Bounds on the magnetization curve of the spin-1/2 Heisenberg antiferromagnet on the star lattice, J = (1, 1/2)

Spins 1/2 sit on the infinite star lattice (3.12²). Its 2D cell has six sites (A1 to A6), and A6(0,−1) is A6 shifted by (0,−1) cells. Each cell's nine bonds form two symmetry classes:
class 1, J₁ = 1: A1–A2, A1–A3, A2–A3, A4–A5, A4–A6, A5–A6 (making triangles)
class 2, J₂ = 1/2: A1–A6(0,−1), A2–A4, A3–A5(−1,0) (making dimers)
H = Σ J Sᵢ·Sⱼ − h Σ Sᶻᵢ counts each bond once, with ħ = 1. Bound the ground-state energy per site e at every h ≥ 0, and the field h* at which all spins become polarized.

Decimal bounds and ranges are rounded outwards (lower ends down, upper ends up). Gaps and the trial energy's size come from the rounded bounds.

Let c₁, c₂ be the mean of ⟨S·S⟩ over each class, and m that of ⟨Sᶻ⟩. Then e = c₁ + (1/4)c₂ − hm. A piece with total spin T has Tᶻ ≤ T, so any rising line under its levels, plotted against T, is an operator inequality in Tᶻ. Averaged over the piece's symmetry copies, it holds for these means in any state. S₁, S₂, … are a piece's spins as listed, and a sum of spins shares its letter with its quantum number.

The bond A1–A2 has levels −3/4, 1/4 at T = 0, 1, so c₁ ≥ max[−3/4, 2m − 3/4].
The bond A1–A6(0,−1) likewise gives c₂ ≥ max[−3/4, 2m − 3/4].
(a) On the triangle {A1, A2, A3}, T = S₁+S₂+S₃ gives S₁·S₂ + S₁·S₃ + S₂·S₃ = (1/2)T(T+1) − 9/8. Its lowest level for each T is −3/4, 3/4 at T = 1/2, 3/2, and Tᶻ averages to 3m. So
  3c₁ ≥ max[−3/4, (9/2)m − 3/2].

Minimizing e under these, with c₁ ≤ 1/4, c₂ ≤ 1/4 and |m| ≤ 1/2, gives a broken line:
h | optimal c₁, c₂ | optimal m | e ≥
0 to 1/2 | −1/4, −3/4 | 0 | −7/16
1/2 to 2 | −1/4, −5/12 | 1/6 | −17/48 − (1/6)h
above 2 | 1/4, 1/4 | 1/2 | 5/16 − (1/2)h
As e is concave in h, and its slope is at least −1/2, only the corners need proof, each by a positive combination of the inequalities:
  h = 0: e = (1/4)c₂ + c₁ ≥ −3/16 − 1/4 = −7/16
  h = 1/2: e = (1/4)(c₂ − 2m) + c₁ ≥ −3/16 − 1/4 = −7/16
  h = 2: e = (1/4)(c₂ − 2m) + (1/2)(2c₁ − 3m) ≥ −3/16 − 1/2 = −11/16

Trial states give upper bounds. In the cone state the spins have azimuth 0° at A1, 120° at A2, 240° at A3, 300° at A4, 60° at A5, 180° at A6 in every cell, and one polar angle θ. So e ≤ −(3/16) sin²θ + (5/16) cos²θ − (1/2)h cos θ, which is least at cos θ = (1/2)h, up to 1.
State 1 has each class-1 triangle at its lowest level with T = Tᶻ = 1/2, shared equally by its sites: c₁ = −1/4, c₂ = 1/36 and m = 1/6, so e ≤ −35/144 − (1/6)h.
State 2 has all spins up: c₁ = 1/4, c₂ = 1/4 and m = 1/2, so e ≤ 5/16 − (1/2)h.

The pieces are added one at a time below. Gaps are relative to 0.243, the size of the trial energy at h = 0. The last column is what the inequalities allow once e is at most the trial energy, before that is rounded.
h | e ≥ from bonds | with (a) | e ≤ | gap | m over its saturated value
0 | −0.938 | −0.438 | −0.243 (state 1) | 80% | ≤ 0.45
0.5 | −0.938 | −0.438 | −0.326 (state 1) | 46% | ≤ 0.49
1 | −0.938 | −0.521 | −0.409 (state 1) | 46% | ≤ 0.56
1.5 | −0.938 | −0.605 | −0.493 (state 1) | 46% | 0.11 to 0.78

Above h = 2 the lower bound equals the polarized state's energy, so h* ≤ 2. The cone is lower than that state up to h = 2. So h* = 2 exactly.